Lattice gas on the square-kagome lattice, with V₁, V₂, W, ε_A and ε_B

The infinite square-kagome lattice has sites (−1,−1), (1,−1), (−1,1), (1,1) of type A and (3,0), (0,3) of type B, repeated with periods (6,0) and (0,6), with metric R² = x² + y². Each site has an occupation n = 0 or 1, and H = Σ V nᵢnⱼ + Σ W nᵢnⱼnₖ, counting each pair once, with couplings labelled by symmetry class. A particle also costs ε_A on type A and ε_B on type B. W acts on every image of the triangle (1,−1), (3,0), (1,1) (2/3 per site).

class | R² | example | pairs per site
1 | 4 | (−1,1) to (1,1), A–A | 2/3
2 | 5 | (1,1) to (3,0), A–B | 4/3

Bound the least energy per site E₀ at each density θ from 0 to 1, for (V₁, V₂, W, ε_A, ε_B) = (6, 5, −3, 0, 1), (20, 13, −8, 0, 20), (12, 2, 2, 7, 0), (−10, 1, 1, 0, 7) and (5, −2, −1, 0, 4).

With spatial averages θ = ⟨n⟩, P = ⟨nᵢnⱼ⟩ and T = ⟨nᵢnⱼnₖ⟩, the energy per site is E = (2/3)V₁P₁ + (4/3)V₂P₂ + (2/3)WT + (2/3)ε_A θ_A + (1/3)ε_B θ_B. An inequality that holds in every state of a small cluster can be averaged over all the cluster's symmetry images. That makes it a linear constraint on these moments in any configuration, periodic or not. Below, a, b, c, … are the values on a cluster's sites, in order, and brackets give the classes of their pairs. Coexisting domains of two structures attain the chord between their points (θ, E). Kanamori's method proves a chord to be E₀ by writing E minus the chord as a sum of nonnegative terms. Overall θ = (2θ_A + θ_B)/3.

For (6, 5, −3, 0, 1), E = (1/3)θ_B + 4P₁ + (20/3)P₂ − 2T. A search of periodic cells suggests these structures, with moments (θ_A, θ_B, P₁, P₂, T):
I: the empty lattice; (0, 0, 0, 0, 0); θ = 0, E = 0
II: particles only where x − y ≡ 1, 2 mod 3 (6-site cell); (1/2, 0, 0, 0, 0); θ = 1/3, E = 0
III: vacancies only where x − y ≡ 1, 2 mod 3 (6-site cell); (1/2, 1, 0, 1/2, 0); θ = 2/3, E = 11/3
IV: the full lattice; (1, 1, 1, 1, 1); θ = 1, E = 9

On the triangle a (1,−1), b (3,0), c (1,1) [types ABA; ab, bc in class 2; abc in T], ⟨ab(1−c) + bc(1−a)⟩ = 2P₂ − 2T, so L₁ = P₂ − T ≥ 0.
Chord I–II is exact, as E = 2L₁ + (1/3)θ_B + 4P₁ + (14/3)P₂ ≥ 0.
On (−1,1), (1,1) [types AA; in class 1], L₂ = ⟨(1−a)(1−b)⟩ = 1 − 2θ_A + P₁ ≥ 0.
On the triangle a (1,−1), b (3,0), c (1,1) [types ABA; ac in class 1; ab, bc in 2; abc in T], L₃ = ⟨(1−a)(1−b)(1−c)⟩ = 1 − 2θ_A − θ_B + P₁ + 2P₂ − T ≥ 0.
Chord II–III is exact, as E − (11θ − 11/3) = (1/3)L₂ + (10/3)L₃ + (1/3)P₁ + (4/3)T ≥ 0.
On (3,0), (1,1) [types BA; in class 2], L₄ = ⟨(1−a)(1−b)⟩ = 1 − θ_A − θ_B + P₂ ≥ 0.
Chord III–IV is exact, as E − (16θ − 7) = 2L₂ + 2L₃ + (8/3)L₄ + (1/3)(1 − θ_B) ≥ 0.

So at chemical potential μ the ground state has θ = 1/3 for 0 < μ < 11 and θ = 2/3 for 11 < μ < 16. A linear program at fixed θ also bounds E₀, starting from the range that the one-site moments leave each term alone (Fréchet's inequalities). The table gives its bound at the θ of II and III as larger clusters are admitted, and the worst gap there, relative to the 11/9 by which II beats a random arrangement with the same θ, which has E = 11/9.

θ | 1/3 | 2/3 | gap
each term alone (Fréchet) | −5/9 | 22/9 | 100%
plus L on ≤ 3 sites | 0 | 11/3 | 0

For (20, 13, −8, 0, 20), E = (20/3)θ_B + (40/3)P₁ + (52/3)P₂ − (16/3)T. The candidates are:
I: θ = 0, E = 0
II: θ = 1/3, E = 0
V: particles on type A and vacancies on type B; (1, 0, 1, 0, 0); θ = 2/3, E = 40/3
IV: θ = 1, E = 32

Chord I–II is exact, as E = (16/3)L₁ + (20/3)θ_B + (40/3)P₁ + 12P₂ ≥ 0.
Chord II–V is exact, as E − (40θ − 40/3) = (20/3)L₂ + (20/3)L₃ + 4P₂ + (4/3)T ≥ 0.
Chord V–IV is exact, as E − (56θ − 24) = 4L₁ + 12L₂ + (4/3)L₃ + (32/3)L₄ ≥ 0.
So θ = 1/3 for 0 < μ < 40 and θ = 2/3 for 40 < μ < 56.

For (12, 2, 2, 7, 0), E = (14/3)θ_A + 8P₁ + (8/3)P₂ + (4/3)T. The candidates are:
I: θ = 0, E = 0
VI: vacancies on type A and particles on type B; (0, 1, 0, 0, 0); θ = 1/3, E = 0
III: θ = 2/3, E = 11/3
IV: θ = 1, E = 50/3

Chord I–VI is exact, as E = (14/3)θ_A + 8P₁ + (8/3)P₂ + (4/3)T ≥ 0.
Chord VI–III is exact, as E − (11θ − 11/3) = (8/3)L₄ + (1 − θ_B) + 8P₁ + (4/3)T ≥ 0.
On the sites of L₁, L₅ = ⟨b(1−a)(1−c)⟩ = θ_B − 2P₂ + T ≥ 0.
Chord III–IV is exact, as E − (39θ − 67/3) = 8L₂ + (16/3)L₄ + (4/3)L₅ + 9(1 − θ_B) ≥ 0.
So θ = 1/3 for 0 < μ < 11 and θ = 2/3 for 11 < μ < 39.

For (−10, 1, 1, 0, 7), E = (7/3)θ_B − (20/3)P₁ + (4/3)P₂ + (2/3)T. The candidates are:
I: θ = 0, E = 0
V: θ = 2/3, E = −20/3
IV: θ = 1, E = −7/3

On the sites of L₂, L₆ = ⟨a(1−b)⟩ = θ_A − P₁ ≥ 0.
Chord I–V is exact, as E + 10θ = (20/3)L₆ + (17/3)θ_B + (4/3)P₂ + (2/3)T ≥ 0.
Chord V–IV is exact, as E − (13θ − 46/3) = (8/3)L₄ + (2/3)L₅ + 6(1 − θ_A) + (20/3)(1 − P₁) ≥ 0.
So θ = 2/3 for −10 < μ < 13.

For (5, −2, −1, 0, 4), E = (4/3)θ_B + (10/3)P₁ − (8/3)P₂ − (2/3)T. The candidates are:
I: θ = 0, E = 0
III: θ = 2/3, E = 0
IV: θ = 1, E = 4/3

On (1,−1), (3,0), (1,1) [types ABA; ac in class 1; abc in T], L₇ = ⟨ac(1−b)⟩ = P₁ − T ≥ 0.
Chord I–III is exact, as E = (4/3)L₅ + 2L₇ + (4/3)P₁ ≥ 0.
Chord III–IV is exact, as E − (4θ − 8/3) = (4/3)L₂ + (4/3)L₅ + 2L₇ + (4/3)(1 − θ_B) ≥ 0.
So θ = 2/3 for 0 < μ < 4. At θ = 2/3 the linear program's bound, with Fréchet's inequalities always kept, drops from 0 to −2/9 without L₇. No other single L matters there.

The searches whose results were kept took 0.4 s.